Exactly solvable pieces for the spin-1 Heisenberg model on a six-coordinated hexagonal net, J = (1, 1, 1/4)

Spins 1 sit on an infinite six-coordinated hexagonal net. Its 3D cell has six sites (A1 to A6), and A6(0,0,1) is A6 shifted by (0,0,1) cells. Each cell's 18 bonds form three symmetry classes:
class 1, J₁ = 1: A1–A6, A1–A6(0,0,1), A2–A4, A2–A4(0,0,1), A3–A5, A3–A5(0,0,1) (making chains)
class 2, J₂ = 1: A1–A3, A1–A4(0,0,1), A2–A5(0,−1,1), A2–A6(−1,−1,0), A3–A4, A5–A6(−1,0,0) (making chains)
class 3, J₃ = 1/4: A1–A2, A1–A5(1,0,1), A2–A3(0,−1,0), A3–A6, A4–A5, A4–A6(−1,−1,0) (making chains)
H = Σ J Sᵢ·Sⱼ counts each bond once, with ħ = 1. Bound the ground-state energy per site, e.

Decimal bounds are rounded outwards (lower ones down, upper ones up). Gaps and percentages come from the printed numbers.

Let cₖ be the mean of ⟨S·S⟩ over class k. The classes have 1, 1 and 1 bonds per site, so e = c₁ + c₂ + (1/4)c₃. An operator inequality on a small piece, averaged over its symmetry copies, constrains c₁, c₂ and c₃ in any state. Minimizing e under such constraints gives a lower bound. A piece's sites are numbered as listed, and a sum of spins shares its letter with its quantum number.

Single bonds allow −2 ≤ c₁, c₂, c₃ ≤ 1, so e ≥ −9/2, with the optimum c = (−2, −2, −2).

Stars.
(a) On the four-arm star {A1, A3, A6, A4(0,0,1), A6(0,0,1)}, K = S₂+S₃+S₄+S₅ and T = S₁+K give S₁·K = (1/2)T(T+1) − (1/2)K(K+1) − 1, with minimum −5 at (K, T) = (4, 3) (next −4 at (3, 2), then −3 at (2, 1)). Its bonds 1–3, 1–5 (class 1) and 1–2, 1–4 (class 2) give 2c₁ + 2c₂ ≥ −5, which the last optimum's −8 violates.
(b) On the six-arm star {A1, A2, A3, A6, A4(0,0,1), A6(0,0,1), A5(1,0,1)}, K = S₂+…+S₇ and T = S₁+K give S₁·K = (1/2)T(T+1) − (1/2)K(K+1) − 1, with minimum −7 at (K, T) = (6, 5) (next −6 at (5, 4), then −5 at (4, 3)). Its bonds 1–4, 1–6 (class 1), 1–3, 1–5 (class 2) and 1–2, 1–7 (class 3) give 2c₁ + 2c₂ + 2c₃ ≥ −7, which the last optimum's −12 violates.
By (a) and (b), e = (3/8)(2c₁ + 2c₂) + (1/8)(2c₁ + 2c₂ + 2c₃) ≥ −15/8 − 7/8 = −11/4, now at c = (−3/2, −1, −1).

Simplices.
(c) On the triangle {A1, A3, A6}, T = S₁+S₂+S₃ gives S₁·S₂ + S₁·S₃ + S₂·S₃ = (1/2)T(T+1) − 3, with minimum −3 at T = 0 (next −2 at 1, then 0 at 2). Its bonds 1–3 (class 1), 1–2 (class 2) and 2–3 (class 3) give c₁ + c₂ + c₃ ≥ −3, which the last optimum's −7/2 violates.
By (a) and (c), e = (3/8)(2c₁ + 2c₂) + (1/4)(c₁ + c₂ + c₃) ≥ −15/8 − 3/4 = −21/8, now at c = (−3/2, −1, −1/2).

Complete multipartite pieces.
(d) On the square {A1, A4, A2, A3} (opposite corners first), K = S₁+S₂, L = S₃+S₄ and T = K+L give K·L = (1/2)T(T+1) − (1/2)L(L+1) − (1/2)K(K+1), with minimum −6 at (K, L, T) = (2, 2, 0) (next −5 at (2, 2, 1)). Its bonds 2–3 (class 1), 1–4, 2–4 (class 2) and 1–3 (class 3) give c₁ + 2c₂ + c₃ ≥ −6, which the last optimum's −4 satisfies.
They gain nothing, as c = (−3/2, −1, −1/2) still satisfies the one inequality kept for these pieces.

Pieces with weighted inner bonds.
(e) On the 5-site piece {A1, A4(0,0,1), A6(0,0,1), A3, A6}, K = S₄+S₅, L = S₂+S₃+K and T = S₁+L give 2S₁·L + S₄·S₅ = T(T+1) − L(L+1) + (1/2)K(K+1) − 4, with minimum −9 at (K, L, T) = (1, 3, 2) and (2, 4, 3) (next −8 at (0, 2, 1)). Its bonds 1–3, 1–5 (class 1), 1–2, 1–4 (class 2) and 4–5 (class 3), counted with their weights, give 4c₁ + 4c₂ + c₃ ≥ −9, which the last optimum's −21/2 violates.
By (e), e = (1/4)(4c₁ + 4c₂ + c₃) ≥ −9/4, now at c = (−5/4, −1, 0).

Trial states give upper bounds.
Point the spins in a plane, with A1 at 0°, A2 at 70°, A3 at 140°, A4 at 280°, A5 at 350°, A6 at 210°, and turn them by 0°, 0° and 300° per cell along the three axes. Then c₁ = cos 150°, c₂ = cos 140° and c₃ = cos 70°, so e ≤ −1.5465.
Put A4, A5 and A6 down and A1, A2 and A3 up in every cell. Then 6 of 6, 4 of 6 and 2 of 6 bonds are antiparallel, so c = (−1, −1/3, 1/3) and e ≤ −5/4 = −1.25.
On each antiparallel bond of class 1 or 2, with i up and j down, now apply exp(−2iθ SˣᵢSʸⱼ), and write s = sin θ, u = cos θ. These gates commute, and a partner of spin S shortens a site's mean spin by u^(2S). Summing 2S over a site's partners gives m = 6 (A1, A3, A5, A6) and 8 (A2, A4). With g = uᵐ⁻¹, a gated bond's ⟨S·S⟩ is multiplied by gᵢgⱼ + s(gᵢ + gⱼ), and any other's by u^(2S) for each partner that its ends don't share:
  c₁ = −(2/3)u¹⁰ − (1/3)u¹⁴ − (4/3)su⁵ − (2/3)su⁷
  c₂ = −(1/3)u¹² − (2/3)su⁵ − (2/3)su⁷
  c₃ = (2/3)u¹⁰ − (1/3)u¹²
At s = 0.19, c ≈ (−1.15486, −0.49426, 0.28737) and e ≤ −1.5772.

Each row keeps the pieces above it, except in the last column. Gaps run from the exact fractions above to the −1.5772 of the gated state, relative to its magnitude.
pieces added | inequalities kept for these pieces (the strongest for each left side) | e ≥ | gap | e ≥ from these and single bonds
single bonds | 6 | −4.5000 | 185% | −4.5000
stars | 16 | −2.7500 | 74% | −2.7500
simplices | 1 | −2.6250 | 66% | −3.7500
complete multipartite pieces | 1 | −2.6250 | 66% | −4.0000
pieces with weighted inner bonds | 101 | −2.2500 | 43% | −2.2500
The last column also rests on:
  for simplices, e = (3/4)c₁ + (3/4)c₂ + (1/4)(c₁ + c₂ + c₃) ≥ −3/2 − 3/2 − 3/4 = −15/4
  for complete multipartite pieces, e = (3/4)c₁ + (1/2)c₂ + (1/4)(c₁ + 2c₂ + c₃) ≥ −3/2 − 1 − 3/2 = −4
Of the inequalities kept in all rows together, 114 aren't printed above, as no bound in the table needs them.

So −2.2500 ≤ e ≤ −1.5772. With e ≤ −1.5772, the inequalities above force c₁ ≤ 0.898; c₂ ≤ 0.898; c₃ ≥ −1.898.

Varying J₃ alone also uses:
  c₁ + c₂ + 3c₃ ≥ −5, from weights 1 (1–2, 1–3, 1–4, 1–5, 4–5) on the 5-site piece {A1, A2, A5(1,0,1), A3, A6}
  3c₁ + 4c₂ + 3c₃ ≥ −8, from weights 2 (1–2, 1–3, 1–4, 1–5) and 1 (2–3, 4–5) on the bow tie {A1, A2, A4(0,0,1), A3, A6}
  3c₁ + 3c₂ + 4c₃ ≥ −8, from weights 2 (1–2, 1–3, 1–4, 1–5) and 1 (2–3, 4–5) on the bow tie {A1, A2, A4(0,0,1), A6(0,0,1), A5(1,0,1)}
  4c₁ + 3c₂ + 3c₃ ≥ −8, from weights 2 (1–2, 1–3, 1–4, 1–5) and 1 (2–3, 4–5) on the bow tie {A1, A3, A6, A6(0,0,1), A5(1,0,1)}
  4c₁ + 4c₂ + 3c₃ ≥ −9, from weights 2 (1–2, 1–3, 1–4, 1–5, 4–5) and 1 (2–3) on the bow tie {A1, A3, A6, A2, A4(0,0,1)}
The bound is then a broken line:
J₃ | optimal c | e ≥
0 to 1/4 | (−3/2, −1, 1) | −5/2 + J₃
1/4 to 3/4 | (−5/4, −1, 0) | −9/4
3/4 to 6/7 | (−1, −1, −1/3) | −2 − (1/3)J₃
6/7 to 4/3 | (−4/5, −4/5, −4/5) | −8/5 − (4/5)J₃
4/3 to 2 | (−3/5, −1/5, −7/5) | −4/5 − (7/5)J₃